A strict-correlation bound on the ground state of three electrons hopping on 6 sites of a honeycomb lattice

A finite lattice model has three spin-polarized electrons, at most one per site. Along two unit vectors at 60°, the sites are A (2,0), B (2,1), C (3,1), D (0,2), E (1,2), F (3,2):

    A
     B C
  D E   F

The softened Coulomb pair energy 500/√(r² + 9) is rounded to w = 158, 144, 139, 125, 118 at squared distances r² = 1, 3, 4, 7, 9. An attraction −w to each of A, D and F (−230 on the site itself) gives the rounded site energies v = A −494, B −446, C −427, D −487, E −441, F −473. With n_i counting the particles on site i, the Hamiltonian is Ĥ = T + Σ v_i n_i + W, where W is the total repulsion and T hops with amplitude −t = −50 along the bonds AB, BC, BE, CF, DE. E₀ is its lowest eigenvalue.

Bounds are rounded outwards (lower ones down, upper ones up). Gaps come from the printed numbers.

The pair energies are
    B   C   D   E   F
A 158 144 139 144 125
B     158 144 158 144
C         125 144 158
D             158 118
E                 139

Upper bounds. Without hopping, the best configuration (list of occupied sites) is ADF, with repulsion 139 + 125 + 118 = 382 and site energy −1454, so E₀ ≤ −1072. A trial vector from diagonalizing 20 states gives E₀ ≤ −1161.293, with ⟨n⟩ = A 0.72, B 0.28, C 0.25, D 0.76, E 0.24, F 0.75. Gaps are relative to the 89.293 that hopping gains.

Lower bounds. For any potential u, Ĥ = (T + Σ (v_i + u_i) n_i) + (W − Σ u_i n_i). The first part describes free fermions, and is at least the sum of its lowest filled levels, which are rounded down here. The second is classical, and is at least its minimum over the 20 configurations.
1. Take u = 0. The filled levels sum to −551.436 − 514.531 − 502.080 = −1568.047. The classical minimum is 382, at ADF. So E₀ ≥ −1186.047 (gap 28%).
2. Take u = −v, which leaves bare hopping. The filled levels sum to −96.593 − 50.000 − 25.882 = −172.475. The classical minimum is 382 − 1454 = −1072, at ADF. So E₀ ≥ −1244.475 (gap 93%).
3. Take the mean field of the trial occupations, Σ_{j≠i} w_ij ⟨n_j⟩, rounded and shifted: u = (21, 116, 103, 5, 115, 0). The filled levels sum to −501.285 − 492.269 − 484.921 = −1478.475. The classical minimum is 460 − 334 = 126, at BCE. So E₀ ≥ −1352.475 (gap 214%).
4. Maximize over u, which is Kohn–Sham theory with the strictly correlated functional, and round: u = (21, 45, 21, 14, 40, 0). The filled levels sum to −523.009 − 499.140 − 488.884 = −1511.033. The classical minimum is 382 − 35 = 347, at ADF (tied with AEF, BCD and BDF). So E₀ ≥ −1164.033 (gap 3.1%).

Before u is rounded, mixtures of the free ground states and of the classical minima share one density, A 0.71, B 0.29, C 0.26, D 0.75, E 0.25, F 0.74 (uncertified). The determinant of the filled levels is itself a trial state, with energy at most −1161.0. The gap of 2.740 has two sources: the trial vector lies 0.207 above step 4's sum of levels and 2.533 above its classical minimum. Eight of the vector's likeliest configurations are
configuration | repulsion W | Σu | W − Σu above its minimum | probability
ADF | 139 + 125 + 118 = 382 | 35 | 0 | 0.380
BDF | 144 + 144 + 118 = 406 | 59 | 0 | 0.154
ACD | 144 + 139 + 125 = 408 | 56 | 5 | 0.128
AEF | 144 + 125 + 139 = 408 | 61 | 0 | 0.124
ACE | 144 + 144 + 144 = 432 | 82 | 3 | 0.041
BCD | 158 + 144 + 125 = 427 | 80 | 0 | 0.041
BEF | 158 + 144 + 139 = 441 | 85 | 9 | 0.035
DEF | 158 + 118 + 139 = 415 | 54 | 14 | 0.018

Changing the hopping, with u optimized anew and each gap relative to that hopping's gain:
t | E₀ ≥, with u = 0 | E₀ ≥, best u | E₀ ≤ | gap
3 | −1072.6 | −1072.3843 | −1072.3750 | 2.5%
10 | −1078.6 | −1076.290 | −1076.171 | 2.9%
30 | −1124.2 | −1109.66 | −1108.28 | 3.8%
50 | −1186.1 | −1164.033 | −1161.293 | 3.1%
100 | −1352.9 | −1324.23 | −1320.16 | 1.6%
300 | −2038.9 | −2005.64 | −2000.73 | 0.53%